Euler–Rayleigh sums for a confined well on the half-line

(a) A particle on the half-line is kept in 0 < x < 1, with ψ(0) = 0 and ψ = 0 at x = 1. It has H = p² − λv, with ħ = 1 and v = 1/x + 1. Enclose the coupling λ₁ above which it has a negative level. Also bound the next such coupling λ₂ with the same symmetry.
(b) As in (a), with v = 1/x + 2.
(c) As in (a), with v = 1/x + 3.

Bounds are rounded outwards (lower ones down, upper ones up). Gaps and percentages come from the rounded numbers as printed.

(a) Writing ψ = xf(x) makes f a radial function in 3 dimensions, with ∇²f = f″ + 2f′/x and weight x². The wall sets f(1) = 0. The regular solution of −∇²f = λvf is Σ(−λ)ᵏfₖ, with f₀ = 1, and each xⁿ in vfₖ puts xⁿ⁺²/((n + 2)(n + 3)) into fₖ₊₁. With cₖ = fₖ(1), Σ(−λ)ᵏcₖ is entire of order ½ and equals Π(1 − λ/λⱼ). Newton's identities give sₖ = Σλⱼ⁻ᵏ, and sₖ^(−1/k) < λ₁ < sₖ₋₁/sₖ.

Order 1:
  f₁ = x/2 + x²/6
  c₁ = 1/2 + 1/6 = 2/3
  s₁ = c₁ = 2/3
so λ₁ ≥ 1.5.

Order 2:
  f₂ = x²/12 + x³/18 + x⁴/120
  c₂ = 1/12 + 1/18 + 1/120 = 53/360
  s₂ = c₁s₁ − 2c₂ = 4/9 − 53/180 = 3/20
so λ₁ ≥ 2.58 and λ₁ ≤ 4.45.

Order 3:
  f₃ = x³/144 + x⁴/144 + 23x⁵/10800 + x⁶/5040
  c₃ = 1/144 + 1/144 + 23/10800 + 1/5040 = 613/37800
  s₃ = c₁s₂ − c₂s₁ + 3c₃ = 1/10 − 53/540 + 613/12600 = 1909/37800
so λ₁ ≥ 2.705 and λ₁ ≤ 2.971.

Order 4:
  f₄ = x⁴/2880 + x⁵/2160 + 7x⁶/32400 + 11x⁷/264600 + x⁸/362880
  c₄ = 1/2880 + 1/2160 + 7/32400 + 11/264600 + 1/362880 = 13597/12700800
  s₄ = c₁s₃ − c₂s₂ + c₃s₁ − 4c₄ = 1909/56700 − 53/2400 + 613/56700 − 13597/3175200 = 4793/264600
so λ₁ ≥ 2.7258 and λ₁ ≤ 2.7881.

So 2.7258 ≤ λ₁ ≤ 2.7881, a gap of 2.3% of λ₁ itself. Numerically (uncertified) λ₁ ≈ 2.73117. On the same scale the lower bounds 1.5000, 2.5800, 2.7050 and 2.7258 miss it by 45%, 5.5%, 0.96% and 0.20%, and the upper bounds 4.4500, 2.9710 and 2.7881 by 63%, 8.8% and 2.1%.

Removing the first term from s₂, which works best, gives λ₂ ≥ (3/20 − 1/2.7881²)^(−1/2) ≥ 6.8, against about 9.29 (uncertified).

(b) Order 1:
  f₁ = x/2 + x²/3
  c₁ = 1/2 + 1/3 = 5/6
  s₁ = c₁ = 5/6
so λ₁ ≥ 1.2.

Order 2:
  f₂ = x²/12 + x³/9 + x⁴/30
  c₂ = 1/12 + 1/9 + 1/30 = 41/180
  s₂ = c₁s₁ − 2c₂ = 25/36 − 41/90 = 43/180
so λ₁ ≥ 2.04 and λ₁ ≤ 3.49.

Order 3:
  f₃ = x³/144 + x⁴/72 + 23x⁵/2700 + x⁶/630
  c₃ = 1/144 + 1/72 + 23/2700 + 1/630 = 2339/75600
  s₃ = c₁s₂ − c₂s₁ + 3c₃ = 43/216 − 41/216 + 2339/25200 = 7717/75600
so λ₁ ≥ 2.139 and λ₁ ≤ 2.341.

Order 4:
  f₄ = x⁴/2880 + x⁵/1080 + 7x⁶/8100 + 11x⁷/33075 + x⁸/22680
  c₄ = 1/2880 + 1/1080 + 7/8100 + 11/33075 + 1/22680 = 3193/1270080
  s₄ = c₁s₃ − c₂s₂ + c₃s₁ − 4c₄ = 7717/90720 − 1763/32400 + 2339/90720 − 3193/317520 = 18407/396900
so λ₁ ≥ 2.1548 and λ₁ ≤ 2.2011.

So 2.1548 ≤ λ₁ ≤ 2.2011, a gap of 2.1% of λ₁ itself. Numerically (uncertified) λ₁ ≈ 2.15875. On the same scale the lower bounds 1.2000, 2.0400, 2.1390 and 2.1548 miss it by 44%, 5.5%, 0.91% and 0.18%, and the upper bounds 3.4900, 2.3410 and 2.2011 by 62%, 8.4% and 2.0%.

Removing the first term from s₂, which works best, gives λ₂ ≥ (43/180 − 1/2.2011²)^(−1/2) ≥ 5.5, against about 7.51 (uncertified).

(c) Order 1:
  f₁ = x/2 + x²/2
  c₁ = 1/2 + 1/2 = 1
  s₁ = c₁ = 1
so λ₁ ≥ 1.

Order 2:
  f₂ = x²/12 + x³/6 + 3x⁴/40
  c₂ = 1/12 + 1/6 + 3/40 = 13/40
  s₂ = c₁s₁ − 2c₂ = 1 − 13/20 = 7/20
so λ₁ ≥ 1.69 and λ₁ ≤ 2.858.

Order 3:
  f₃ = x³/144 + x⁴/48 + 23x⁵/1200 + 3x⁶/560
  c₃ = 1/144 + 1/48 + 23/1200 + 3/560 = 659/12600
  s₃ = c₁s₂ − c₂s₁ + 3c₃ = 7/20 − 13/40 + 659/4200 = 191/1050
so λ₁ ≥ 1.764 and λ₁ ≤ 1.925.

Order 4:
  f₄ = x⁴/2880 + x⁵/720 + 7x⁶/3600 + 11x⁷/9800 + x⁸/4480
  c₄ = 1/2880 + 1/720 + 7/3600 + 11/9800 + 1/4480 = 7093/1411200
  s₄ = c₁s₃ − c₂s₂ + c₃s₁ − 4c₄ = 191/1050 − 91/800 + 659/12600 − 7093/352800 = 8851/88200
so λ₁ ≥ 1.7767 and λ₁ ≤ 1.8127.

Order 5:
  f₅ = x⁵/86400 + x⁶/17280 + 11x⁷/100800 + 409x⁸/4233600 + 563x⁹/14112000 + 3x¹⁰/492800
  c₅ = 1/86400 + 1/17280 + 11/100800 + 409/4233600 + 563/14112000 + 3/492800 = 37391/116424000
  s₅ = c₁s₄ − c₂s₃ + c₃s₂ − c₄s₁ + 5c₅ = 8851/88200 − 2483/42000 + 659/36000 − 7093/1411200 + 37391/23284800 = 373339/6652800
so λ₁ ≥ 1.77901 and λ₁ ≤ 1.78824.

So 1.77901 ≤ λ₁ ≤ 1.78824, a gap of 0.52% of λ₁ itself. Numerically (uncertified) λ₁ ≈ 1.779663. On the same scale the lower bounds 1.00000, 1.69000, 1.76400, 1.77670 and 1.77901 miss it by 44%, 5.0%, 0.88%, 0.17% and 0.037%, and the upper bounds 2.85800, 1.92500, 1.81270 and 1.78824 by 61%, 8.2%, 1.9% and 0.48%.

Removing the first term from s₃, which works best, gives λ₂ ≥ (191/1050 − 1/1.78824³)^(−1/3) ≥ 5.2, against about 6.32 (uncertified).